Heat-bath dynamics of sequences of 4 letters with forbidden neighbours

Each site of an infinite chain holds one of a, b, c, d. There may be no string ad, bc, cb, cc, da or dd. A configuration's weight has a factor 2 for each b and 3 for each d. At rate 1 each site is redrawn given all the others. Bound the generator's gap Δ in equilibrium.

All bounds are rounded outwards (lower ones down, upper ones up). The percentage width comes from the printed bounds, as does the percentage after “at least”, which is rounded down.

Minus the generator is H = Σhᵢ, with projectors hᵢ = 1 − (conditional average over site i). In each context, with a dot for that site, the odds of a:b:c:d are
1:2:1:0 in a·a
1:2:0:0 in a·b b·a
0:2:1:0 in a·d d·a d·d
1:2:0:3 in b·b
1:0:0:3 in b·c c·b c·c
Elsewhere its value is forced.
The moves connect all fillings of 3 or more sites, so only constants are invariant.

On 2 free sites (in parentheses) between fixed ones, the slowest blocks of H are
a(aa,ab,ba,bb,bd,ca,cd)b (and 1 more with this spectrum): [[17,−8,−6,0,0,−3,0], [−4,12,0,−8,0,0,0], [−3,0,16,−4,−6,−3,0], [0,−4,−2,12,−6,0,0], [0,0,−2,−4,10,0,−4], [−3,0,−6,0,0,18,−9], [0,0,0,0,−8,−3,11]]/12, characteristic polynomial x(x − 2)²(432x⁴ − 1728x³ + 2481x² − 1506x + 323), eigenvalues 0, 0.513, 0.860, 1.14, 1.49, …
a(ab,ac,bb)d (and 1 more with this spectrum): [[3,−1,−2], [−2,2,0], [−1,0,1]]/3, characteristic polynomial x(9x² − 18x + 7), eigenvalues 0, (3 − √2)/3, (3 + √2)/3
b(aa,ab,ba,bb,bd,db)b: [[8,−4,−4,0,0,0], [−2,7,0,−2,0,−3], [−2,0,7,−2,−3,0], [0,−1,−1,8,−3,−3], [0,0,−1,−2,3,0], [0,−1,0,−2,0,3]]/6, characteristic polynomial x(x − 2)(6x² − 10x + 3)(6x² − 14x + 7), eigenvalues 0, (5 − √7)/6, (7 − √7)/6, (5 + √7)/6, (7 + √7)/6, …
b(aa,ba,bd)c (and 1 more with this spectrum): [[8,−8,0], [−4,13,−9], [0,−3,3]]/12, eigenvalues 0, 1/2, 3/2

The transfer matrix on a, b, c, d is [[1,2,1,0], [1,2,0,3], [1,0,0,3], [0,2,1,0]]. From x⁴ − 3x³ − 10x² + 17x − 6 = 0 its top eigenvalue is 4.456, with left vector (1, 2.709, 0.7466, 2.327) and right (1, 1.355, 0.7466, 0.7756). Unrounded, these give P(aa) = 0.0319, P(ab) = 0.0865, P(ac) = 0.0238, P(ba) = 0.0865, P(bb) = 0.2343, P(bd) = 0.2012, P(ca) = 0.0238, P(cd) = 0.0554, P(db) = 0.2012, P(dc) = 0.0554.

Upper bounds. A test function Σₓe^(ikx)uₓ gives Δ ≤ f/S, its Dirichlet form over its variance, per site. Below, [w] is 1 where the string w occurs and 0 elsewhere. For u = [c] − [d] at k = π, f sums probability × rate × |change|² over one direction of each move that contributes: a(c→a)a 0.00716 × 1/4 × 1; a(c→b)a 0.00716 × 1/2 × 1; a(c→b)d 0.0167 × 2/3 × 1; b(d→a)b 0.158 × 1/6 × 1; b(d→a)c 0.0435 × 1/4 × 1; b(d→b)b 0.158 × 1/3 × 1; c(d→a) 0.0554 × 1/4 × 1; d(c→b) 0.0554 × 2/3 × 1. S is the Fourier sum of the covariances at all distances, and both come from unrounded values. The best few distinct bounds from each length of string, with k the best multiple of π/2 or π/3 for each u:
u | mean | covariance at distance 0, 1, … | k | S | f | Δ ≤
[b] | 0.522 | 0.250, −0.0381, 0.0431 | π | 0.551 | 0.151 | 0.275
[d] | 0.257 | 0.191, −0.0659, 0.0505 | π | 0.5970 | 0.1036 | 0.174
[b] − [d] | 0.265 | 0.708, −0.238, 0.181 | π | 2.17 | 0.360 | 0.166
[c] − [d] | −0.177 | 0.304, −0.142, 0.101 | π | 1.14 | 0.157 | 0.138
[bd] | 0.201 | 0.161, −0.0405, 0.0203 | π | 0.3559 | 0.1267 | 0.356
[cd] | 0.0554 | 0.0524, −0.00307, 0.00530 | π | 0.0863 | 0.0508 | 0.589
Optimizing u on 2, 3, 4, 5 sites (6, 16, 42, 110 parameters, 0.05 s) gives Δ ≤ 0.0854, 0.0810, 0.0803, 0.0802 at k = π.

Lower bounds. Let εₘ be the least nonzero level of m consecutive terms with the worst fixed boundary. Terms more than 1 apart commute, so their products are ≥ 0, and ‖h‖ ≤ 1. Squaring the block and adding its translates, as Knabe did, then gives Δ ≥ (mεₘ − 1)/(m − 1), which no length below makes positive. Gosset and Mozgunov's weights j(m + 1 − j) on the terms give (28/27)(ε₆ − 3/28) at m = 6. More flexibly, a semidefinite program makes Σᵢⱼhᵢhⱼ/(m − |i − j|) − γΣhᵢ/m + Y⊗1 − 1⊗Y ≥ 0 on the block, where Y acts on the excited states of m − 1 terms, within each class of strings that they connect. Over all translates Y cancels and only distant products are missing, so H² ≥ γH and Δ ≥ γ.
m | largest matrix | εₘ ≥ | that boundary | Gosset–Mozgunov | unknowns in Y | γ | seconds
2 | 7 | 0.3923 | b…b | none | 14 | fails (≈ −0.15) | 0.03
3 | 18 | 0.2632 | a…b | none | 136 | 0.00845 | 0.09
4 | 46 | 0.1945 | b…b | none | 1038 | 0.0546 | 0.6
5 | 119 | 0.1648 | a…b | 0.024 | 7392 | 0.0735 | 47
6 | 309 | 0.1413 | b…b | 0.0354 | – | not run | 0.3

What mattered at m = 4. Each version of that inequality is limited by a worst block state (uncertified), whose products at distance 0, 1, … add up to about the best γ, in units of its energy. With Y = 0 it has 15, 35, 35, 15% of its energy on successive terms, whereas Y forces equal shares.
version | % of its energy in the leading contexts | products by distance | γ
Y = 0 | b·b: 73, a·b: 6, b·a: 6, d·d: 5, the rest: 10 | 1.000, −1.088, 0.024, 0.0003 | none
no products beyond distance 1 | b·b: 73, a·b: 7, b·a: 7, a·a: 6, the rest: 7 | 1.000, −1.032 | none
full | b·b: 64, a·b: 7, b·a: 7, a·a: 6, the rest: 16 | 1.0000, −0.9492, 0.0033, 0.0006 | 0.0546

So 0.0735 ≤ Δ ≤ 0.0802, a width of 8.4% of the upper bound. The level ε₆ exceeds Δ by at least 76%.